Lowest energy at 5 flux quanta per cell in a hexagonal lattice with plane group p3m1

A spinless charge in the infinite plane has H = (−i∇ − A)² + V, with

V = 0.1 C₁ + 0.1 C₂ − 0.05 C₃
C₁ = cos x + cos y + cos(x − y)
C₂ = cos 2x + cos 2y + cos(2x − 2y)
C₃ = sin 2x − sin 2y − sin(2x − 2y)

The coordinates are the phases bᵢ·r of the cell's reciprocal basis, so ∇² = ∂x² + ∂x∂y + ∂y², with energies in units of ħ²b₁²/2m. Reciprocal vectors G = (h, j) have integer entries, and |G|² = h² + hj + j². Lengths are in units of 1/b₁. The field B = curl A is uniform, and B times the cell's area is 2π × 5. Bound the bottom E₀ of the spectrum.

Bounds are rounded outwards (lower ones down, upper ones up) unless marked ≈, and the factors exp(−X/2) and √(1 − exp(−X)) below are rounded up. Percentages come from the printed numbers.

The cell's area is 4π²/√0.75, so B ≈ 0.6891611, and without V the Landau levels are (2n + 1)B. Term by term V ≥ −(0.1×3 + 0.1×3 + 0.05×3) = −0.75, and subdividing the cell proves V ≥ v = −0.43. Hence E₀ ≥ B + v ≥ 0.259. By the diamagnetic inequality, E₀ is also at least its value with no field, which plane waves put above −0.018. To mix the two, let K = (−i∇ − A)² ≥ B and write H = 0.9K + (0.1K + V). The bracket is at least the bottom of −0.1∇² + V, which plane waves put above −0.129. So E₀ ≥ 0.9B − 0.129 ≥ 0.491, better than either.

Let P project on the lowest Landau level. It turns a wave exp(iG·r) into exp(−X/2) times a unitary, with X = |G|²/2B. These are the waves of V and V²:

wave | G² | sum of coefficients' sizes ≤ | X | exp(−X/2) ≤
C₁ | 1 | 3 | 0.726 | 0.696
C₂ | 4 | 3 | 2.90 | 0.235
C₃ | 4 | 3 | 2.90 | 0.235
C₄ = sin x − sin y − sin(x − y) | 1 | 3 | 0.726 | 0.696
C₅ = cos(2x − y) + cos(x − 2y) + cos(x + y) | 3 | 3 | 2.18 | 0.337
C₆ = cos(3x − 2y) + cos(3x − y) + cos(2x − 3y) + cos(2x + y) + cos(x − 3y) + cos(x + 2y) | 7 | 6 | 5.08 | 0.079
C₇ = sin(3x − 2y) − sin(3x − y) + sin(2x − 3y) − sin(2x + y) − sin(x − 3y) + sin(x + 2y) | 7 | 6 | 5.08 | 0.079
C₈ = cos 3x + cos 3y + cos(3x − 3y) | 9 | 3 | 6.53 | 0.039
C₉ = sin 3x − sin 3y − sin(3x − 3y) | 9 | 3 | 6.53 | 0.039
C₁₀ = cos(4x − 2y) + cos(2x − 4y) + cos(2x + 2y) | 12 | 3 | 8.71 | 0.013
C₁₁ = cos 4x + cos 4y + cos(4x − 4y) | 16 | 3 | 11.6 | 0.004
C₁₂ = sin 4x − sin 4y − sin(4x − 4y) | 16 | 3 | 11.6 | 0.004

So ‖PVP‖ ≤ 0.3×0.696 + 0.3×0.235 + 0.15×0.235 = 0.31455. Each wave leaks out of the level with amplitude √(1 − exp(−X)), so the squared coupling to higher levels is at most (0.3×0.719 + 0.3×0.973 + 0.15×0.973)² ≤ 0.428. It's also at most ‖PV²P‖, and
V² = 0.03375 + 0.02 C₁ + 0.0125 C₂ + 0.01 C₃ − 0.005 C₄ + 0.03 C₅ + 0.01 C₆ + 0.005 C₇ + 0.01 C₈ − 0.005 C₉ + 0.0125 C₁₀ + 0.00375 C₁₁ − 0.005 C₁₂
makes that at most 0.03375 + 0.06×0.696 + 0.0375×0.235 + 0.03×0.235 + 0.015×0.696 + 0.09×0.337 + 0.06×0.079 + 0.03×0.079 + 0.03×0.039 + 0.015×0.039 + 0.0375×0.013 + 0.01125×0.004 + 0.015×0.004 ≤ 0.142. The two blocks of H are at least B − 0.31455 ≥ 0.3746 and 3B + v ≥ 1.6374. The 2×2 matrix with that diagonal and squared coupling 0.142 gives E₀ ≥ 0.270, which is no improvement. From above, the level's Gaussian state damps each wave by exp(−X). Centred at (4/3, 2/3)π, where C₁ ≈ −1.50, C₂ ≈ −1.50 and C₃ ≈ 2.60, it gives E₀ ≤ 0.602.

The unitaries for (1, 0) and (0, 1) commute up to exp(±2πi × 1/5), so they reduce to 5×5 clock and shift matrices, times phases exp(iθ₁) and exp(iθ₂). Now let P keep N levels. At each θ, Ritz's method gives an upper bound. Any E < (2N + 1)B + v is a lower one if no eigenvalue falls below it on subtracting [PV²P − (PVP)²]/[(2N + 1)B + v − E] (Schur). The best state's energy is stationary in θ, so a grid of half-spacing δ misses it by at most ½Σ|V(G)|(|h| + |j|)²δ² ≈ 1.64δ², an allowance that the lower bounds include.

N | (2N + 1)B + v | E₀ ≥ | E₀ ≤ | width/(B − E₀) | allowance for θ | time
1 | 1.64 | 0.571 | 0.597 | 25% | 0.00022 | 1.4 s
2 | 3.02 | 0.5833 | 0.5907 | 7.2% | 2.5×10⁻⁵ | 3.1 s
4 | 5.77 | 0.5857 | 0.5868 | 1.1% | 2.5×10⁻⁵ | 3.1 s
8 | 11.29 | 0.585994 | 0.586044 | 0.048% | 2.5×10⁻⁵ | 7.4 s
20 | 27.83 | 0.585996 | 0.586021 | 0.024% | 2.5×10⁻⁵ | 31 s

So 0.585996 ≤ E₀ ≤ 0.586021, and the lattice lowers the energy by between 0.103140 and 0.103166. The lowest level's upper bound alone finds 89% of the proved 0.103140. At other fields:

flux quanta | B | E₀ | B − E₀
0 | 0 | [−0.018, −0.017] | [0.017, 0.018]
3 | 0.4135 | [0.337, 0.338] | [0.075, 0.077]
5 | 0.6891611 | [0.585996, 0.586021] | [0.103140, 0.103166]
10 | 1.3783 | [1.198, 1.200] | [0.178, 0.181]